Twelve bosons on Haldane's sphere at 2l = 11 with Coulomb repulsion

N = 12 bosons share the 12 orbitals of one Landau level on a sphere, a finite shell with l = 11/2. That is one flux quantum below the value 2l = (4/3) N − 4 of Jain's ν = 3/4 state. With n_m the number of pairs of angular momentum 2l − m (m even), and Haldane's pseudopotentials V_m as coefficients,
H = 0.9602 n₀ + 0.3766 n₂ + 0.2885 n₄ + 0.2515 n₆ + 0.2328 n₈ + 0.2241 n₁₀.
These are the rounded values for 1/r (in units of e²/εℓ) in the n = 0 Landau level, with r the chord in magnetic lengths ℓ and radius √(11/2). There is no neutralizing background. Bound the ground-state energy E.

Bounds are rounded outwards (lower ones down, upper ones up), and the certificate's constant down. Gaps come from the printed numbers.

The 6 numbers n_m ≥ 0 sum to 66. Spread evenly over the pair states they give 32.69, the mean energy of all 1,352,078 states. The occupations 200060000040 of the L_z orbitals give E ≤ 27.45. An unrestricted condensate (0.2 s) gives E ≤ 28.66. The best vector in 32,540 occupation states (2 s) gives E ≤ 24.91. Gaps to the best upper bound are given as shares of the 7.78 gained below that mean.

Minimizing ⟨H⟩ over mean n_m, under conditions that every state obeys, bounds E from below. The rank-k density multipole has the square G_k = 12 + 2 Σ R_k(m) n_m ≥ 0, where the 6j symbol in R_k(m) = 12(−1)^m{11/2 11/2 11−m; 11/2 11/2 k} makes it a polynomial in x = (11 − m)(12 − m)/71.5 − 1: R₁ = x, R₂ = (429 x² + 6 x − 143)/280.
With G₁ alone, the minimum 20.58 has n₂ = 297/17 and n₄ = 825/17, where R₁ ≈ 0.259, −0.217 and G₁ = 0. Dually, with rounded multipliers, every V_m ≥ 0.3286 + 0.1853 R₁, and Σ R_k n_m ≥ −6, so E ≥ 66·0.3286 − 6·0.1853 ≥ 20.57.
With G₁ and G₂ alone, the minimum 21.77 has n₂ ≈ 42.62, n₄ = 385/51 and n₁₀ = 95/6, where R₂ ≈ −0.403, −0.443, 0.916 and G₁ = G₂ = 0. Dually, again with rounded multipliers, every V_m ≥ 0.3511 + 0.1807 R₁ + 0.0530 R₂, so E ≥ 66·0.3511 − 6·0.2337 ≥ 21.77.
With G₁, …, G₃ alone, the minimum 23.77 has n₀ ≈ 4.39, n₂ ≈ 33.94, n₆ ≈ 18.02 and n₈ ≈ 9.65, where R₃ ≈ 0.363, −0.393, 0.408, −0.167 and G₁ = G₂ = G₃ = 0.
Each row gives the bound, and the multipole that its minimum violates most, both from unrounded n_m.
conditions | E ≥ | gap | worst multipole | time
G_k, k ≤ 1 | 20.58 | 56% | G₂ = −45 | <1 ms
G_k, k ≤ 2 | 21.77 | 40% | G₃ = −43 | <1 ms
G_k, k ≤ 3 | 23.77 | 15% | G₄ = −0.12 | <1 ms
G_k, k ≤ 4 | 23.77 | 15% | all ≥ 0 | <1 ms
Onsager's choice, subtracting the potential's own multipole expansion, gives 22.76 (gap 28%).

A rounded certificate for the full linear program subtracts
0.188 G₁ + 0.131 G₂ + 0.062 G₃ + 0.015 G₄
from H, leaving the constant −4.7520 and pair energies ≥ 0.4311. So E ≥ 66·0.4311 − 4.7520 ≥ 23.70. The best trial state's excess of 1.21 over that sits, by unrounded values, in G₃ (35%), G₄ (21%), G₂ (19%), n₄ (11%) and G₁ (9%), with the other 5% in smaller terms. The unrounded certificate, which isn't printed, proves the stronger 23.77.

In all, 23.77 ≤ E ≤ 24.91, with the lower bound from the unrounded certificate.

The mean n_m at each optimum, and the structure factor from all the unrounded n_m (uncertified):
m | x | spread evenly | linear program | best trial
0 | 0.85 | 19.46 | 4.39 | 6.93
2 | 0.26 | 16.08 | 33.92 | 25.17
4 | −0.22 | 12.69 | 0 | 12.20
6 | −0.58 | 9.31 | 18.12 | 12.10
8 | −0.83 | 5.92 | 9.48 | 6.45
10 | −0.97 | 2.54 | 0.09 | 3.16
G_k/12 for k = 1, …, 11, linear program: 0, 0, 0, 0, 3.93, 3.52, 1.83, 1.04, 1.66, 2.69, 1.81.
Best trial: 0.05, 0.15, 0.56, 1.41, 2.28, 2.56, 2.02, 1.86, 2.03, 1.98, 2.00.

Adding ⟨H⟩ ≤ 24.91 and extremizing each quantity proves that every ground state has 4.39 ≤ ⟨n₀⟩ ≤ 7.38, 18.44 ≤ ⟨n₂⟩ ≤ 34.66, 3.48 ≤ ⟨G₆⟩ ≤ 57.83 and G₁ ≤ 5.91. As L(L + 1) = 35.75 G₁, its angular momentum is L ≤ 14, out of a possible 66.